Temple and Schur bounds for Ni₄Gd as a 5-site fragment of the triangular lattice

Sites 1, 3, 4, 5 are Ni²⁺ (s = 1); site 2 is Gd³⁺ (s = 7/2). H = Σ J Sᵢ·Sⱼ over 6 bonds (model values, cm⁻¹):
J = 12 on 1–3, 3–4, 3–5
J = −1 on 1–2, 2–3, 2–4
Bound E(S), the lowest energy of total spin S, and find the ground state's spin.

Bounds are rounded outwards (lower ones down, upper ones up), and the squared elements w and the terms of Schur's sum are rounded up. Errors and differences come from the printed numbers.

With S(…) summing spins, H is H₀ = 12 S(1,4,5)·S₃ − S(1,3,4,5)·S₂ plus V = S₂·S₅. If S(1,5), S(1,4,5) and S(1,3,4,5) have spins a, b and c, H₀ has Kambe's levels ε = −6 b(b+1) + 6.5 c(c+1) − 0.5 S(S+1) − 4.125. Also S₂·S₅ ≥ −1×(7/2 + 1) = −4.5.

By Weyl, a sector's nth level is at least its nth ε − 4.5; ρ is this bound for n = 2. Its first Kambe state has ⟨H⟩ = η ≥ E, where each bond of V adds J × projection factors × the dot product of the groups it joins. V's squared elements w to other states follow from 6j symbols, and only nonzero ones are listed. Temple gives E ≥ η − Σw/(ρ − η) if η < ρ. The Schur complement gives E ≥ L if L < ρ and Σ w/(ε − 4.5 − L) ≤ η − L.

S = 11/2, 10 multiplets: (a, b, c) = (2, 3, 2) at ε = −55, (1, 2, 2) at −19, (2, 2, 2) at −19, (2, 3, 3) at −16, …
  η = −55 + 1×(4/9)×7 = −467/9, between −51.88889 and −51.88888, and ρ = −23.5.
  To (1, 2, 2) at −19: w < 0.6352
  To (2, 2, 2) at −19: w < 0.2118
  To (2, 3, 3) at −16: w < 0.8025
  To (1, 2, 3) at 20: w < 0.01204
  To (2, 2, 3) at 20: w < 0.004013
  Temple: E ≥ −51.88889 − 1.665553/28.38888 ≥ −51.9476.
  Schur: L = −51.9445 works, as 0.6352/28.4445 + 0.2118/28.4445 + 0.8025/31.4445 + 0.01204/67.4445 + 0.004013/67.4445 ≤ 0.02234 + 0.00745 + 0.02553 + 0.00018 + 0.00006 = 0.05556 ≤ 0.05561.

S = 9/2, 16 multiplets: (a, b, c) = (2, 3, 2) at ε = −49.5, (1, 2, 1) at −39.5, (2, 2, 1) at −39.5, (0, 1, 1) at −15.5, …
  η = −49.5 + 1×(4/9)×(3/2) = −293/6, between −48.833334 and −48.833333, and ρ = −44.
  To (1, 2, 1) at −39.5: w = 1617/400 = 4.0425
  To (2, 2, 1) at −39.5: w = 539/400 = 1.3475
  To (1, 2, 2) at −13.5: w < 0.029167
  To (2, 2, 2) at −13.5: w < 0.0097223
  To (2, 3, 3) at −10.5: w < 1.0159
  To (1, 2, 3) at 25.5: w < 0.015239
  To (2, 2, 3) at 25.5: w < 0.0050794
  Temple: E ≥ −48.833334 − 6.4651077/4.833333 ≥ −50.1710.
  Schur: L = −49.7943 works, as 4.0425/5.7943 + 1.3475/5.7943 + 0.029167/31.7943 + 0.0097223/31.7943 + 1.0159/34.7943 + 0.015239/70.7943 + 0.0050794/70.7943 ≤ 0.697669 + 0.232557 + 0.000918 + 0.000306 + 0.029198 + 0.000216 + 0.000072 = 0.960936 ≤ 0.960966.

S = 7/2, 19 multiplets: (a, b, c) = (2, 3, 2) at ε = −45, (1, 2, 1) at −35, (2, 2, 1) at −35, (0, 1, 0) at −24, …
  η = −45 + 1×(4/9)×(−3) = −139/3, between −46.3333334 and −46.3333333, and ρ = −39.5.
  To (1, 2, 1) at −35: w = 21/5 = 4.2
  To (2, 2, 1) at −35: w = 7/5 = 1.4
  To (1, 2, 2) at −9: w < 0.116667
  To (2, 2, 2) at −9: w < 0.0388889
  To (2, 3, 3) at −6: w < 0.873016
  To (1, 2, 3) at 30: w < 0.0130953
  To (2, 2, 3) at 30: w < 0.00436508
  Temple: E ≥ −46.3333334 − 6.64603228/6.8333333 ≥ −47.3060.
  Schur: L = −47.099 works, as 4.2/7.599 + 1.4/7.599 + 0.116667/33.599 + 0.0388889/33.599 + 0.873016/36.599 + 0.0130953/72.599 + 0.00436508/72.599 ≤ 0.5527044 + 0.1842348 + 0.0034724 + 0.0011575 + 0.0238536 + 0.0001804 + 0.0000602 = 0.7656633 ≤ 0.7656666.

Diagonalization certifies −51.938596 ≤ E(11/2) ≤ −51.938595. Errors from that upper end, relative to η − E ≈ −51.88888 + 51.938595 = 0.049715, with Schur and Ritz keeping the lowest Kambe states exactly:
  Weyl: ≥ −59.5 (15210%)
  Temple: ≥ −51.9476 (18%)
  1 state: ≥ −51.9445 (12%), ≤ −51.88888 (100%)
  3 states: ≥ −51.9432 (9.3%), ≤ −51.9138 (50%)
  7 states: ≥ −51.938609 (0.028%), ≤ −51.93843 (0.33%)
  9 states: ≥ −51.938596 (<0.01%), ≤ −51.938591 (<0.01%)

For other spins Weyl gives E(5/2) ≥ −46 from (2, 3, 2), E(3/2) ≥ −43.5 from (2, 3, 2), E(13/2) ≥ −27 from (2, 3, 3), and no less for the rest. So S = 11/2 is lowest, by between −49.7943 + 51.938595 = 2.144295 and −48.833333 + 51.938596 = 3.105263 cm⁻¹.